Periodic minorants for the fluxonium potential 2φ² − cos φ − 0.1 cos 2φ

A Josephson junction shunted by an inductor, at zero flux, has H = 4n² + V in units of its charging energy, with V = 2φ² − cos φ − 0.1 cos 2φ. Here n = −i d/dφ, and φ runs over the whole line. Bound the two lowest levels, E₀ and E₁.

Bounds, including those on π² and E₁ − E₀, are rounded outwards (lower ones down, upper ones up). Gaps come from the printed numbers.

Replacing the cosines by −1.1 leaves an oscillator of frequency √32, so E₀ ≥ 1.72 and E₁ ≥ 7.38. To do better, take a whole number M, put z = cos(φ/M), and keep the first J of the positive terms in φ² = M²[2(1 − z) + (1/3)(1 − z)² + (4/45)(1 − z)³ + …], for |φ| ≤ πM. Neumann cuts at ±πM only lower the levels, so in each parity the lesser of the inner level and the least V outside is a lower bound. With M = 2, V > 77.3 outside, as π² > 9.8, and J = 1 gives V ≥ −0.8z⁴ − 1.2z² − 16z + 16.9 inside. The inner problem's lowest even and odd states ψ have the sign of a factor G, so μₜ = ∫zᵗGψ dφ are moments of a positive measure (Handy and Bessis). Write (H − E)Gh(z) = GR, with primes for d/dz. Then ∫GRψ dφ = 0 is their recursion.
For E₀, with G = 1 and μ₀ = 1:
  R = (z² − 1)h″ + zh′ + (−0.8z⁴ − 1.2z² − 16z + 16.9 − E)h
  −0.8μₜ₊₄ − 1.2μₜ₊₂ − 16μₜ₊₁ + [0.1(10t² + 169) − E]μₜ − t(t − 1)μₜ₋₂ = 0
  μ₄ = 21.125 − 1.25E − 20μ₁ − 1.5μ₂
  μ₅ = 22.375μ₁ − 1.25Eμ₁ − 20μ₂ − 1.5μ₃
  μ₆ = (−547 + 30E + 480μ₁ + 454μ₂ − 20Eμ₂ − 320μ₃)/16
At E = 1.9,
  h = z⁴ − z³ + z² − 0.21z + 0.137
  h′ = 4z³ − 3z² + 2z − 0.21
  h″ = 12z² − 6z + 2
  R = −0.8z⁸ + 0.8z⁷ − 2z⁶ − 14.632z⁵ + 45.6904z⁴ − 39.748z³ + 10.1956z² + 0.448z + 0.055
R is positive for −1 < z < 1. As h > 0 too, the local energy E + R/h exceeds E, and E₀ > 1.9 (Barta).
For E₁, with G = sin(φ/4) and μ₀ = 1:
  R = (z² − 1)h″ + (2z + 1)h′ + (−0.8z⁴ − 1.2z² − 16z + 17.15 − E)h
  −0.8μₜ₊₄ − 1.2μₜ₊₂ − 16μₜ₊₁ + [0.05(20t² + 20t + 343) − E]μₜ + tμₜ₋₁ − t(t − 1)μₜ₋₂ = 0
  μ₄ = (343 − 20E − 320μ₁ − 24μ₂)/16
  μ₅ = (20 + 383μ₁ − 20Eμ₁ − 320μ₂ − 24μ₃)/16
  μ₆ = (−1109 + 60E + 1040μ₁ + 998μ₂ − 40Eμ₂ − 640μ₃)/32
At E = 7.97,
  h = z⁶ + z⁵ + 1.7z⁴ + 2.8z³ + 2.85z² + 1.57z + 0.46
  h′ = 6z⁵ + 5z⁴ + 6.8z³ + 8.4z² + 5.7z + 1.57
  h″ = 30z⁴ + 20z³ + 20.4z² + 16.8z + 5.7
  R = −0.8z¹⁰ − 0.8z⁹ − 2.56z⁸ − 19.44z⁷ + 30.86z⁶ + 13.364z⁵ − 23.982z⁴ − 1.38z³ + 5.591z² − 0.9074z + 0.0928
R is positive for −1 < z < 1, with minimum 0.021 at z ≈ 0.649. Also h > 0, so E₁ > 7.97.

The table has the best bounds found for other M and J too, each with an exactly checked h. Diagonalization guides the choice of M, E and the highest moment, and the times leave out the lower orders run first. The gap is from E₀'s lower bound to its best upper bound, which is given below, relative to E₁ − E₀ ≈ 6.22.

M | J | highest moment in either parity | E₀ ≥ | E₁ ≥ | gap | seconds
2 | 1 | 12 | 2.034 | 8.01 | 0.0087 | 0.2
2 | 2 | 16 | 2.0828 | 8.264 | 8.5×10⁻⁴ | 0.3
3 | 1 | 20 | 2.064 | 8.17 | 0.0039 | 0.5
3 | 3 | 24 | 2.088003 | 8.30276 | 1.4×10⁻⁵ | 0.6
4 | 4 | 32 | 2.0880878 | 8.303577 | 5.5×10⁻⁷ | 1
5 | 8 | 32 | 2.088091173 | 8.30358936 | 6.4×10⁻⁹ | 2

For M = 3 and J = 3 the potential is −3.2z⁶ + 4.8z⁴ − 5.6z³ + 9z² − 49.8z + 43.7. Moments up to z⁸, z¹², z¹⁶ and z²⁰ give E₀ ≥ 1.0, 2.061, 2.08774 and 2.088003.

From above, a Gaussian of variance v, and φ times it, have the energies
  1/v + 2v − exp(−0.5v) − 0.1 exp(−2v)
  3/v + 6v − (1 − v) exp(−0.5v) − 0.1(1 − 4v) exp(−2v)

oscillator states of each parity | v | E₀ ≤ | E₁ ≤
1 | 0.7 | 2.100 | 8.319
4 | 0.7 | 2.0880947 | 8.303604
12 | 0.7 | 2.088091213 | 8.30358977
45 | 0.3 | 2.088091213 | 8.30358977

So the best bounds put the transition energy E₁ − E₀ in [6.215498147, 6.215498597].